Ground-state bootstrap of an anharmonic well in a magnetic field

A spinless particle of unit mass and charge moves in ℝ², with ħ = 1, in a uniform field B = 2 across the plane. H = ½(p − A)² + V, with A = ½B(−y, x) and
  V = −x² + x⁴ + y² + 0.1y⁴ − 0.5x²y² + 0.5xy².
Bound the ground energy E₀ on both sides.

Bounds, including those on V and trial energies, are rounded outwards (lower ones down, upper ones up). Widths, growth factors and percentages come from the printed numbers, and keep two significant digits.

Expanded,
  H = 0.5p_x² + 0.5p_y² − xp_y + yp_x + x⁴ − 0.5x²y² + 0.1y⁴ + 0.5xy² − 0.5x² + 1.5y².
Means are averaged over the symmetry y → −y with complex conjugation. The equations of motion are
  i[H, x] = p_x + y
  i[H, y] = p_y − x
  i[H, p_x] = p_y − 4x³ + xy² − 0.5y² + x
  i[H, p_y] = −p_x + x²y − 0.4y³ − xy − 3y
and stationarity gives
  O = y: ⟨p_y⟩ − ⟨x⟩ = 0
  O = p_x: ⟨p_y⟩ − 4⟨x³⟩ + ⟨xy²⟩ − 0.5⟨y²⟩ + ⟨x⟩ = 0
  O = xy: ⟨xp_y⟩ + ⟨yp_x⟩ − ⟨x²⟩ + ⟨y²⟩ = 0
  O = xp_x: ⟨p_x²⟩ + ⟨xp_y⟩ + ⟨yp_x⟩ − 4⟨x⁴⟩ + ⟨x²y²⟩ − 0.5⟨xy²⟩ + ⟨x²⟩ = 0
  O = yp_y: ⟨p_y²⟩ − ⟨xp_y⟩ − ⟨yp_x⟩ + ⟨x²y²⟩ − 0.4⟨y⁴⟩ − ⟨xy²⟩ − 3⟨y²⟩ = 0
No operator lowers the ground energy, so ⟨O†[H, O]⟩ ≥ 0:
  O = x − iy: −⟨xp_y⟩ + ⟨yp_x⟩ + ⟨x²⟩ + ⟨y²⟩ + 1 ≥ 0
  O = p_x + ip_y: −⟨p_x²⟩ − ⟨p_y²⟩ + 4⟨x³p_y⟩ + ⟨x²yp_x⟩ − ⟨xy²p_y⟩ − 0.4⟨y³p_x⟩ − ⟨xyp_x⟩ + 0.5⟨y²p_y⟩ − ⟨xp_y⟩ − 3⟨yp_x⟩ + 5.5⟨x²⟩ + 0.1⟨y²⟩ + 0.5⟨x⟩ + 1 ≥ 0
  O = p_x − ip_y: ⟨p_x²⟩ + ⟨p_y²⟩ − 4⟨x³p_y⟩ − ⟨x²yp_x⟩ + ⟨xy²p_y⟩ + 0.4⟨y³p_x⟩ + ⟨xyp_x⟩ − 0.5⟨y²p_y⟩ + ⟨xp_y⟩ + 3⟨yp_x⟩ + 5.5⟨x²⟩ + 0.1⟨y²⟩ + 0.5⟨x⟩ + 1 ≥ 0
  O = p_x − ix: −⟨p_x²⟩ + ⟨xp_y⟩ − ⟨yp_x⟩ − 4⟨x⁴⟩ + ⟨x²y²⟩ − 0.5⟨xy²⟩ + 7⟨x²⟩ − 0.5⟨y²⟩ ≥ 0
  O = p_y − iy: −⟨p_y²⟩ + ⟨xp_y⟩ − ⟨yp_x⟩ + ⟨x²y²⟩ − 0.4⟨y⁴⟩ − ⟨xy²⟩ − 0.5⟨x²⟩ − 2.4⟨y²⟩ + 0.5⟨x⟩ + 2 ≥ 0
Products of x and p are Weyl-ordered.

The lowest Landau level and V ≥ −0.251, which a sum of squares proves, give E₀ ≥ 0.749. With mixed moments, H equals 0.94 + v†Gv, where the positive pivots of G's Gaussian elimination show that it is a sum of squares:
  v = (p_y, ip_x, y², ixy, x², iy, x, 1), G = [0.5, −0.38, 0, −0.12, 0, −0.75, −0.5, 0; −0.38, 0.5, 0.059, 0, −0.07, 0.5, 0.54, 0.03; 0, 0.059, 0.1, −0.026, −0.29, −0.02, 0.033, 0.16; −0.12, 0, −0.026, 0.08, 0.029, 0.217, 0.048, −0.013; 0, −0.07, −0.29, 0.029, 1, 0.03, 0, −0.57; −0.75, 0.5, −0.02, 0.217, 0.03, 1.18, 0.69, −0.01; −0.5, 0.54, 0.033, 0.048, 0, 0.69, 0.64, −0.01; 0, 0.03, 0.16, −0.013, −0.57, −0.01, −0.01, 0.35], pivots ≈ 0.50, 0.21, 0.084, 0.012, 0.10, 0.027, 0.013, 0.022
So E₀ ≥ 0.94.

By themselves, squares O†O with O above weight 2 add nothing, since their leading terms can't cancel. They count in the rows that impose both ⟨O†O⟩ ≥ 0 and ⟨O†[H, O]⟩ ≥ 0. The weights are 1 for x and y and 2 for each momentum. The table has the least and greatest ⟨H⟩ that the constraints allow, for all O up to a weight, from exactly checked semidefinite duals. The width between them is relative to E₀ − min V ≈ 1.58.

constraints | free moments | lower | upper | width | seconds
squares only | 16 | 0.98 | none | — | 0.01
both, weight 2 | 13 | 0.98 | 2.68 | 1.1 | 0.03
both, weight 3 | 27 | 1.3202 | 1.44 | 0.076 | 0.08
both, weight 4 | 43 | 1.330044 | 1.3332 | 0.0020 | 0.3
both, weight 5 | 70 | 1.33014229 | 1.3301466 | 2.7×10⁻⁶ | 2
both, weight 6 | 99 | 1.33014280 | 1.33014282 | 1.3×10⁻⁸ | 9

A trial state with 46 oscillator states a mode gives E₀ ≤ 1.33014282. With constraints left out at weight 4, each bound's distance from the opposite end of the best interval, [1.33014280, 1.33014282], grows by the factor in brackets:

restriction | lower | upper
momenta appear in no product | 1.304 (×260) | 2.10 (×250)
no product of two momenta | 1.32945 (×7.0) | 1.3382 (×2.6)
no O above weight 2 mixes variables | 1.3226 (×76) | 1.417 (×28)
⟨O†[H, O]⟩ ≥ 0 only to weight 3, stationarity kept | 1.3214 (×88) | 1.44 (×36)
⟨O†O⟩ only to weight 3 | 1.3255 (×47) | 1.369 (×13)

With ⟨H⟩ at most the trial state's energy, the constraints bound other means, beside uncertified values.

mean of | certified at weight 4 | an optimum with squares only
L = xp_y − yp_x | [0.0603, 0.0617] | 0.18
x² + y² | [0.6857, 0.6870] | 0.94
x | [−0.1516, −0.1496] | −0.027
x² − y² | [0.07222, 0.07312] | 0.35
(x² + y²)² | [0.9308, 0.9349] | 1.14

The trial states (x + iy)ᵐ exp(−(x² + y²)/4v) have energies
  m = 0: 0.25/v + v + 2.8v² ≤ 1.386 at v = 0.3
  m = 1: 0.5/v − 1 + 2v + 8.4v² ≤ 2.005 at v = 0.27
At B = 0, weight 4 and a trial state put the ground energy in [0.98661, 0.98672], so the diamagnetic shift is in [0.343422, 0.343533]. Keeping the zero-field state adds B²⟨x² + y²⟩/8 ≈ 0.4100, which is 19% above the shift's upper bound. In other fields, at weight 4:

B | E₀ | ⟨xp_y − yp_x⟩
1 | [1.0789, 1.0836] | [0.0292, 0.0331]
3 | [1.6861, 1.6887] | [0.0997, 0.1085]
4 | [2.1015, 2.1047] | [0.160, 0.177]